A particle in a polyiamond of 17 triangles

▲A ▼B ▲C ▼D ▲E ·· ··
▼F ▲G ▼H ▲I ▼J ▲K ▼L
▲M ▼N ▲O ▼P ▲Q ·· ··

These equilateral triangles of side 1 are joined along their common edges. Bound the lowest eigenvalue λ₁ of the continuum −∇² with hard walls. How much must be known about the higher levels?

Bounds are rounded outwards (lower ones down, upper ones up), and the tabulated levels μ are rounded down and Ritz values up. Gaps come from the printed bounds.

The area is 17√3/4, so Faber–Krahn gives λ₁ ≥ 2.468. Along the three lattice directions, chord lengths ℓ are at most (4, 3, 3) in G, H and I; (3, 3, 3) in C, N, O and P; (4, 3, 2) in F and J. Each chord costs at least π²/ℓ², |∇ψ|² is 2/3 of the three squared derivatives' sum, and no triangle, listed or not, has a smaller Σ1/ℓ² than the first, so λ₁ ≥ (2π²/3)(1/16 + 1/9 + 1/9) ≥ 1.873.

Crouzeix–Raviart functions are linear on each triangle and match only at edge midpoints. Their lowest level μ obeys μu = 16u − 4s, where s sums u over the other edges of an edge's two triangles. By Collatz–Wielandt, the largest s/u for any positive u on the 19 inner edges bounds μ from below:

edge | u | s | s/u ≤
AB | 19 | 21 + 42 = 63 | 3.316
AF | 21 | 19 + 50 = 69 | 3.286
BC | 42 | 19 + 44 + 78 = 141 | 3.358
CD | 44 | 42 + 78 + 26 = 146 | 3.319
CH | 78 | 42 + 44 + 84 + 92 = 262 | 3.359
DE | 26 | 44 + 41 = 85 | 3.270
EJ | 41 | 26 + 73 + 38 = 137 | 3.342
FG | 50 | 21 + 84 + 62 = 167 | 3.340
GH | 84 | 78 + 50 + 62 + 92 = 282 | 3.358
GN | 62 | 50 + 84 + 31 + 42 = 207 | 3.339
HI | 92 | 78 + 84 + 73 + 74 = 309 | 3.359
IJ | 73 | 41 + 92 + 74 + 38 = 245 | 3.357
IP | 74 | 92 + 73 + 46 + 36 = 247 | 3.338
JK | 38 | 41 + 73 + 12 = 126 | 3.316
KL | 12 | 38 | 3.167
MN | 31 | 62 + 42 = 104 | 3.355
NO | 42 | 62 + 31 + 46 = 139 | 3.310
OP | 46 | 74 + 42 + 36 = 152 | 3.305
PQ | 36 | 74 + 46 = 120 | 3.334

So μ ≥ 16 − 4×131/39 = 100/39, from CH. Liu's bound 1/λ₁ ≤ 1/μ + (0.1893h)² allows for what such functions miss on triangles of side h. With h = 1 it gives λ₁ ≥ 2.348. From above, take a continuous piecewise linear ψ with these values on the lattice with h = 1/2, where dots lie on the wall:

     ·   ·   ·   ·   ·
   ·   7  11  11   7   ·
 ·   7  15  19  16   8   ·   ·   ·
   ·  11  19  20  13   5   1   ·
     ·  12  17  13   ·   ·   ·
   ·   4   9   9   5   ·
 ·   ·   ·   ·   ·   ·   ·

With Σψ² = 3177 and Σψψ′ = 7720 over neighbouring pairs, λ₁ ≤ 32(9531 − 7720)/(9531 + 7720) ≤ 3.360. On finer meshes, the same two methods give:

h | edges | μ | lower | upper | gap/upper | time
1/2 | 89 | 2.902 | 2.828 | 3.352 | 16% | 8 ms
1/4 | 382 | 3.007 | 2.986 | 3.161 | 5.5% | 20 ms
1/8 | 1580 | 3.046 | 3.040 | 3.102 | 2.0% | 50 ms
1/16 | 6424 | 3.061 | 3.059 | 3.083 | 0.78% | 0.4 s (also bounding λ₂ to λ₅)

The finest mesh also proves λ₂ ≥ ρ = 7.39. For a normalized trial state u of energy Λ < ρ and a field σ with div σ = −Λu, let η² = ∫|σ − ∇u|². Lehmann–Goerisch gives 1/λ₁ ≤ 1/Λ + ρη²/(Λ²(ρ − Λ)).

degree | triangles | η² | lower | upper Λ | gap/upper | time
2 | 68 | 0.038 | 3.034 | 3.099 | 2.1% | 10 ms
4 | 68 | 0.0092 | 3.060 | 3.0766 | 0.54% | 10 ms
2 | 136, graded | 0.0064 | 3.065 | 3.0766 | 0.38% | 20 ms
4 | 204, graded | 4.44×10⁻⁵ | 3.070757 | 3.0708335 | 0.0025% | 40 ms

Keep degree 4 without grading, whose lowest Ritz values are 3.077, 7.436, 7.612 and 12.91. With n states, ρ must bound level n + 1 and exceed the n-th of these.

n | source of ρ | ρ | λ₁ ≥ | gap/3.077
1 | two equal discs (Krahn–Szegő) | 4.93 | 3.052 | 0.81%
1 | h = 1/2 | 6.45 | 3.059 | 0.58%
1 | h = 1/4 | 7.12 | 3.060 | 0.55%
1 | h = 1/16 | 7.39 | 3.060 | 0.55%
2 | h = 1/16 | 7.57 | 3.060 | 0.55%
4 | h = 1/16 | 13.1 | 3.064 | 0.42%